# Selected configuration interaction with a rigorous bound on everything left out: one Ge=N bond and one lone pair of the molecule [NH]=[GeH][F] with its Ge–N–H4 angle at 105°

The molecule FGeH₂N (SMILES [NH]=[GeH][F]), with its Ge–N–H4 angle set to 105°. Bond lengths in Å: N–Ge 1.68. We keep 6 electrons in 5 localized RHF/def2-SVP orbitals, and freeze the other 44. Filled in the mean field: 1 = σ(N–Ge), 2 = sp(N), 3 = π(N–Ge). Empty: 4 = π*(N–Ge), 5 = σ*(N–Ge). The exchange integrals (pq|pq) listed below are rounded up, to keep the repulsion positive.

H = Σ h_pq E_pq + ½ Σ (pq|rs) (E_pq E_rs − δ_qr E_ps), where E_pq = a†_p↑ a_q↑ + a†_p↓ a_q↓. It is defined by these rounded integrals, in units of 5 millihartree, with h_pq = h_qp and (pq|rs) = (qp|rs) = (rs|pq). Any others are zero.
h11 = −659, h22 = −630, h33 = −551, h44 = −389, h55 = −441, h12 = −60, h15 = −106, h25 = −17, h34 = −113
(11|11) = 131, (11|22) = 96, (11|33) = 99, (11|44) = 77, (11|55) = 108, (22|22) = 141, (22|33) = 99, (22|44) = 70, (22|55) = 90, (33|33) = 98, (33|44) = 73, (33|55) = 88, (44|44) = 71, (44|55) = 73, (55|55) = 97
(12|12) = 7, (13|13) = 12, (14|14) = 4, (15|15) = 25, (23|23) = 11, (24|24) = 6, (25|25) = 7, (34|34) = 21, (35|35) = 6, (45|45) = 6
(11|12) = 8, (11|15) = 20, (11|25) = 9, (11|34) = 17, (22|12) = 7, (22|15) = 27, (22|25) = −1, (22|34) = 32, (33|12) = 6, (33|15) = 18, (33|25) = 3, (33|34) = 23, (44|12) = 2, (44|15) = 4, (44|25) = 4, (44|34) = 5, (55|12) = 6, (55|15) = 18, (55|25) = 6, (55|34) = 14
(12|15) = 4, (12|25) = 4, (12|34) = 3, (13|23) = 6, (13|24) = 4, (13|35) = 1, (13|45) = 7, (14|23) = 2, (14|24) = 1, (14|35) = 4, (14|45) = −1, (15|25) = 1, (15|34) = 17, (23|24) = 7, (23|35) = 2, (23|45) = 3, (24|35) = 1, (24|45) = 2, (25|34) = −1, (35|45) = −1

Proved bounds are rounded outwards, and the gaps between them come from the printed numbers. Means, estimates and other approximate numbers below are rounded one at a time, so a list of them can miss its exact total in the last digit, and one that shows as zero may just be small.

Let E be the lowest energy of 6 electrons with total spin 0. Diagonalizing H among a few configurations gives an upper bound, and second-order perturbation theory estimates what the others add. The aim is to turn that estimate into a lower bound, without using any matrix element between two of the others. Write n1 = E_11, T12 = E_12 + E_21 and so on.

## A cheap bound that depends only on the occupations

Let δn = n − (2, 2, 2, 0, 0), and let X_pq be δn_p for p = q and T_pq for p < q. Let W = ½ Σ (pq|rs) X_pq X_rs, summed over p ≤ q and r ≤ s. Then H − W is a one-electron operator, which is h plus the mean field's Hartree potential, less its Hartree energy and the self-interaction ½ Σ (pr|rq) E_pq:
H − W = −2263 − 96.5 δn1 − 44 δn2 − 33 δn3 − 3 δn4 + 60.5 δn5 − 29.5 T12 + 3 T15 − 1.5 T25 + 14 T34
Completing the square on each T in W leaves a screened repulsion between the δn alone. Rounded, with its diagonal lowered until an exact Cholesky factorization shows that W − W′ is a sum of squares, it is
W′ = 50.5 δn1² + 45 δn2² + 34.5 δn3² + 33 δn4² + 39 δn5² + 69 δn1 δn2 + 75 δn1 δn3 + 67 δn1 δn4 + 86 δn1 δn5 + 64 δn2 δn3 + 63 δn2 δn4 + 68 δn2 δn5 + 65 δn3 δn4 + 70 δn3 δn5 + 66 δn4 δn5
Squaring a_p ± a_q and its adjoint shows that ±T_pq is at most n_p + n_q, at most 4 − n_p − n_q, and so at most 2. Bound each T in H − W by the first of these if the mean field puts fewer than two electrons in p and q, by the second if it puts more, and otherwise by 2. Then H ≥ M, where
M = −2300 − 67 δn1 − 14.5 δn2 − 33 δn3 − 3 δn4 + 60.5 δn5 + W′

From here on, write the occupations in a row, and measure energies from that of the mean-field determinant 22200, which is −2194. M is −106 there, so it is a poor bound by itself. But it is positive for most occupations, and only nine of the 45 ways to occupy the orbitals with this spin have M ≤ 0:
22200: −106, 22110: −73.5, 22101: −9, 22020: −36, 21210: −79.5, 21201: −15, 21120: −45, 20220: −23, 12210: −25.5

## Completing the square on the coupling

Let P project on some chosen occupations, with all their spin couplings, and Q on the rest. Take an energy L below the M of all the rest, and let D = Q (M − L) Q and C = Q H P. Then
H − L = (D + C)† D⁻¹ (D + C) + Q (H − M) Q + [P (H − L) P − C† D⁻¹ C].
The first two terms are nonnegative, so E ≥ L whenever the small matrix in brackets is. That matrix is second-order perturbation theory, with M in its denominators in place of the true energies. In each round below, the matrix in brackets was checked to be positive in exact arithmetic, and the upper bound, which is the lowest eigenvalue of PHP rounded up, was checked too. We stop if the two bounds differ by less than 1 millihartree plus 12% of the upper bound's size. Start with P as the occupations just listed.

## Round 1

P has nine states. The upper bound is −4.12, and the highest L that works is −20.18. The lowest eigenvector x of the matrix in brackets has its main weights of about 0.93 on 22200 and 0.05 on 22110.
For the main occupations outside P, the table shows the length v of the part of Hx that has them, the mean energy H̄ of that part, and how much it lowers the energy of x in perturbation theory and in the bound. The table has up to ten of them, those for which its last column is largest.

| occupations | v | H̄ | M | v²/(H̄ − L) | v²/(M − L) |
| --- | --- | --- | --- | --- | --- |
| 22002 | 5.63 | 201.0 | 95 | 0.14 | 0.28 |
| 21111 | 3.32 | 187.8 | 14.5 | 0.05 | 0.32 |
| 20202 | 5.80 | 312.0 | 108 | 0.10 | 0.26 |
| 12201 | 9.99 | 192.0 | 25 | 0.47 | 2.21 |
| 12111 | 31.69 | 262.8 | 61.5 | 3.55 | 12.30 |
| 12021 | 2.24 | 317.0 | 103 | 0.01 | 0.04 |
| 11202 | 2.43 | 296.0 | 109 | 0.02 | 0.05 |
| 02220 | 2.25 | 256.0 | 88 | 0.02 | 0.05 |
| 02202 | 24.56 | 346.0 | 163 | 1.65 | 3.29 |
| 02112 | 5.52 | 421.0 | 203.5 | 0.07 | 0.14 |

Summed over everything outside P, with unrounded values, the energy of x is lowered by about 6.14 in perturbation theory and by 19.06 in the bound.
In the table, the difference is largest for 12111, so move that into P.

## Round 2

P has eleven states. The upper bound is −7.07, and the highest L that works is −13.40. The lowest eigenvector x of the matrix in brackets has its main weights of about 0.60 on 22200, 0.05 on 22020 and 0.35 on 20220.

| occupations | v | H̄ | M | v²/(H̄ − L) | v²/(M − L) |
| --- | --- | --- | --- | --- | --- |
| 22002 | 3.91 | 201.0 | 95 | 0.07 | 0.14 |
| 21111 | 4.86 | 186.8 | 14.5 | 0.12 | 0.85 |
| 20022 | 5.09 | 477.0 | 166 | 0.05 | 0.14 |
| 12021 | 9.96 | 317.0 | 103 | 0.30 | 0.85 |
| 11220 | 36.50 | 204.0 | 6 | 6.13 | 68.67 |
| 10221 | 35.62 | 412.0 | 108 | 2.98 | 10.45 |
| 02220 | 3.11 | 256.0 | 88 | 0.04 | 0.10 |
| 02202 | 17.68 | 346.0 | 163 | 0.87 | 1.77 |
| 02022 | 7.18 | 477.0 | 249 | 0.11 | 0.20 |
| 00222 | 14.75 | 568.0 | 246 | 0.37 | 0.84 |

Summed over everything outside P, with unrounded values, the energy of x is lowered by about 11.11 in perturbation theory and by 84.25 in the bound.
In the table, the difference is largest for 11220, so move that into P.

## Round 3

P has twelve states. The upper bound is −7.07, and the highest L that works is −13.35. The lowest eigenvector x of the matrix in brackets has its main weights of about 0.94 on 22200, 0.02 on 22110, 0.02 on 22020 and 0.02 on 12111.

| occupations | v | H̄ | M | v²/(H̄ − L) | v²/(M − L) |
| --- | --- | --- | --- | --- | --- |
| 22002 | 6.81 | 201.0 | 95 | 0.22 | 0.43 |
| 21111 | 7.39 | 214.8 | 14.5 | 0.24 | 1.96 |
| 20202 | 6.56 | 312.0 | 108 | 0.13 | 0.35 |
| 12201 | 4.48 | 192.0 | 25 | 0.10 | 0.52 |
| 12021 | 5.93 | 317.0 | 103 | 0.11 | 0.30 |
| 11202 | 2.27 | 296.0 | 109 | 0.02 | 0.04 |
| 10221 | 2.87 | 412.0 | 108 | 0.02 | 0.07 |
| 02220 | 5.13 | 256.0 | 88 | 0.10 | 0.26 |
| 02202 | 21.31 | 346.0 | 163 | 1.26 | 2.58 |
| 02022 | 8.29 | 477.0 | 249 | 0.14 | 0.26 |

Summed over everything outside P, with unrounded values, the energy of x is lowered by about 2.34 in perturbation theory and by 6.79 in the bound.
In the table, the difference is largest for 21111, 12201 and 02202, so move those into P.

## Round 4

P has 16 states. The upper bound is −8.71, and the highest L that works is −10.23. The lowest eigenvector x of the matrix in brackets has its main weights of about 0.94 on 22200 and 0.03 on 22020.

Summed over everything outside P, with unrounded values, the energy of x is lowered by about 0.69 in perturbation theory and by 1.71 in the bound.
More rounds would narrow the window further, at the cost of a larger matrix. But we allow only four rounds, or five if the fourth is limited by a state that is unlike the mean field.

## Result

So −2204.23 ≤ E ≤ −2202.71 is proved for this Hamiltonian. The window is 1.52 wide (about 7.6 millihartree), against the 8.71 by which the upper bound lies below the mean-field determinant. Diagonalizing in floating point gives E ≈ −2203.29, which isn't part of the proof.

# The same method for one Ge=N bond and one lone pair of the molecule [NH]=[GeH][F] with its Ge–N–H4 angle at 165°

The molecule FGeH₂N (SMILES [NH]=[GeH][F]), with its Ge–N–H4 angle set to 165°. Bond lengths in Å: N–Ge 1.68. We keep 6 electrons in 5 localized RHF/def2-SVP orbitals, and freeze the other 44. Filled in the mean field: 1 = σ(N–Ge), 2 = sp(N), 3 = π(N–Ge). Empty: 4 = π*(N–Ge), 5 = σ*(N–Ge). The exchange integrals (pq|pq) listed below are rounded up, to keep the repulsion positive.

H = Σ h_pq E_pq + ½ Σ (pq|rs) (E_pq E_rs − δ_qr E_ps), where E_pq = a†_p↑ a_q↑ + a†_p↓ a_q↓. It is defined by these rounded integrals, in units of 5 millihartree, with h_pq = h_qp and (pq|rs) = (qp|rs) = (rs|pq). Any others are zero.
h11 = −689, h22 = −592, h33 = −547, h44 = −391, h55 = −433, h12 = −42, h15 = −106, h25 = −14, h34 = −111
(11|11) = 135, (11|22) = 105, (11|33) = 101, (11|44) = 77, (11|55) = 108, (22|22) = 123, (22|33) = 96, (22|44) = 70, (22|55) = 90, (33|33) = 97, (33|44) = 73, (33|55) = 86, (44|44) = 72, (44|55) = 74, (55|55) = 96
(12|12) = 13, (13|13) = 15, (14|14) = 4, (15|15) = 24, (23|23) = 6, (24|24) = 3, (25|25) = 6, (34|34) = 21, (35|35) = 6, (45|45) = 7
(11|12) = 2, (11|15) = 25, (11|25) = 4, (11|34) = 20, (22|12) = 10, (22|15) = 24, (22|25) = 5, (22|34) = 27, (33|12) = 4, (33|15) = 18, (33|25) = 2, (33|34) = 23, (44|12) = 2, (44|15) = 5, (44|25) = 2, (44|34) = 5, (55|12) = 4, (55|15) = 17, (55|25) = 3, (55|34) = 12
(12|15) = 1, (12|25) = 3, (12|34) = 2, (13|14) = 3, (13|23) = 3, (13|24) = 2, (13|35) = 1, (13|45) = 8, (14|23) = 1, (14|24) = 1, (14|35) = 4, (15|25) = 2, (15|34) = 17, (23|24) = 3, (23|35) = 1, (23|45) = 2, (24|35) = 1, (24|45) = 1, (25|34) = 1, (35|45) = −1

Let E be the lowest energy of 6 electrons with total spin 0.

## A cheap bound that depends only on the occupations

Let δn = n − (2, 2, 2, 0, 0), and let X_pq be δn_p for p = q and T_pq for p < q. Let W = ½ Σ (pq|rs) X_pq X_rs, summed over p ≤ q and r ≤ s. Then H − W is a one-electron operator, which is h plus the mean field's Hartree potential, less its Hartree energy and the self-interaction ½ Σ (pr|rq) E_pq:
H − W = −2225 − 102.5 δn1 − 19.5 δn2 − 31.5 δn3 − 4.5 δn4 + 65.5 δn5 − 19 T12 + 5 T15 + 2.5 T25 + 12.5 T34
Completing the square on each T in W leaves a screened repulsion between the δn alone. Rounded, with its diagonal lowered until an exact Cholesky factorization shows that W − W′ is a sum of squares, it is
W′ = 53.5 δn1² + 41 δn2² + 35 δn3² + 34.5 δn4² + 41 δn5² + 76 δn1 δn2 + 79 δn1 δn3 + 71 δn1 δn4 + 90 δn1 δn5 + 65 δn2 δn3 + 62 δn2 δn4 + 71 δn2 δn5 + 67 δn3 δn4 + 73 δn3 δn5 + 70 δn4 δn5
Squaring a_p ± a_q and its adjoint shows that ±T_pq is at most n_p + n_q, at most 4 − n_p − n_q, and so at most 2. Bound each T in H − W by the first of these if the mean field puts fewer than two electrons in p and q, by the second if it puts more, and otherwise by 2. Then H ≥ M, where
M = −2265 − 83.5 δn1 − 0.5 δn2 − 31.5 δn3 − 4.5 δn4 + 65.5 δn5 + W′

From here on, write the occupations in a row, and measure energies from that of the mean-field determinant 22200, which is −2161. M is −104 there, so it is a poor bound by itself. But it is positive for most occupations, and only nine of the 45 ways to occupy the orbitals with this spin have M ≤ 0:
22200: −104, 22110: −74.5, 22101: −4, 22020: −40, 21210: −94.5, 21201: −27, 21120: −60, 20220: −58, 12210: −8

## Completing the square on the coupling

In each round below, the matrix in brackets was checked to be positive in exact arithmetic, and the upper bound, which is the lowest eigenvalue of PHP rounded up, was checked too. Start with P as the occupations just listed.

## Round 1

P has nine states. The upper bound is −4.06, and the highest L that works is −16.44. The lowest eigenvector x of the matrix in brackets has its main weights of about 0.95 on 22200, 0.02 on 22110 and 0.02 on 22020.

| occupations | v | H̄ | M | v²/(H̄ − L) | v²/(M − L) |
| --- | --- | --- | --- | --- | --- |
| 22002 | 5.19 | 213.0 | 102 | 0.12 | 0.23 |
| 21111 | 3.35 | 170.8 | 2.5 | 0.06 | 0.59 |
| 21021 | 1.91 | 246.0 | 37 | 0.01 | 0.07 |
| 20202 | 5.87 | 241.0 | 72 | 0.13 | 0.39 |
| 12201 | 7.04 | 209.0 | 49.5 | 0.22 | 0.75 |
| 12111 | 29.99 | 282.7 | 84 | 3.01 | 8.95 |
| 11202 | 3.57 | 302.0 | 123.5 | 0.04 | 0.09 |
| 02220 | 2.26 | 289.0 | 122 | 0.02 | 0.04 |
| 02202 | 23.54 | 385.0 | 212 | 1.38 | 2.43 |
| 02112 | 3.52 | 464.0 | 251.5 | 0.03 | 0.05 |

Summed over everything outside P, with unrounded values, the energy of x is lowered by about 5.06 in perturbation theory and by 13.68 in the bound.
In the table, the difference is largest for 12111, so move that into P.

## Round 2

P has eleven states. The upper bound is −6.75, and the highest L that works is −10.73. The lowest eigenvector x of the matrix in brackets has its main weights of about 0.95 on 22200 and 0.03 on 22020.

| occupations | v | H̄ | M | v²/(H̄ − L) | v²/(M − L) |
| --- | --- | --- | --- | --- | --- |
| 22002 | 6.18 | 213.0 | 102 | 0.17 | 0.34 |
| 21111 | 2.06 | 168.7 | 2.5 | 0.02 | 0.32 |
| 20202 | 6.00 | 241.0 | 72 | 0.14 | 0.44 |
| 12201 | 3.05 | 209.0 | 49.5 | 0.04 | 0.15 |
| 12021 | 7.28 | 336.0 | 123.5 | 0.15 | 0.39 |
| 11220 | 1.95 | 201.0 | 13.5 | 0.02 | 0.16 |
| 11202 | 3.04 | 302.0 | 123.5 | 0.03 | 0.07 |
| 02220 | 3.25 | 289.0 | 122 | 0.04 | 0.08 |
| 02202 | 21.21 | 385.0 | 212 | 1.14 | 2.02 |
| 02022 | 7.55 | 524.0 | 296 | 0.11 | 0.19 |

Summed over everything outside P, with unrounded values, the energy of x is lowered by about 1.87 in perturbation theory and by 4.18 in the bound.
In the table, the difference is largest for 21111, 20202, 12021 and 02202, so move those into P.

## Round 3

P has 16 states. The upper bound is −8.20, and the highest L that works is −8.96. The lowest eigenvector x of the matrix in brackets has its main weights of about 0.94 on 22200 and 0.03 on 22020.

Summed over everything outside P, with unrounded values, the energy of x is lowered by about 0.36 in perturbation theory and by 0.97 in the bound.
The two bounds are now close, so stop here.

## Result

So −2169.96 ≤ E ≤ −2169.20 is proved for this Hamiltonian. The window is 0.76 wide (about 3.8 millihartree), against the 8.2 by which the upper bound lies below the mean-field determinant. Diagonalizing in floating point gives E ≈ −2169.50, which isn't part of the proof.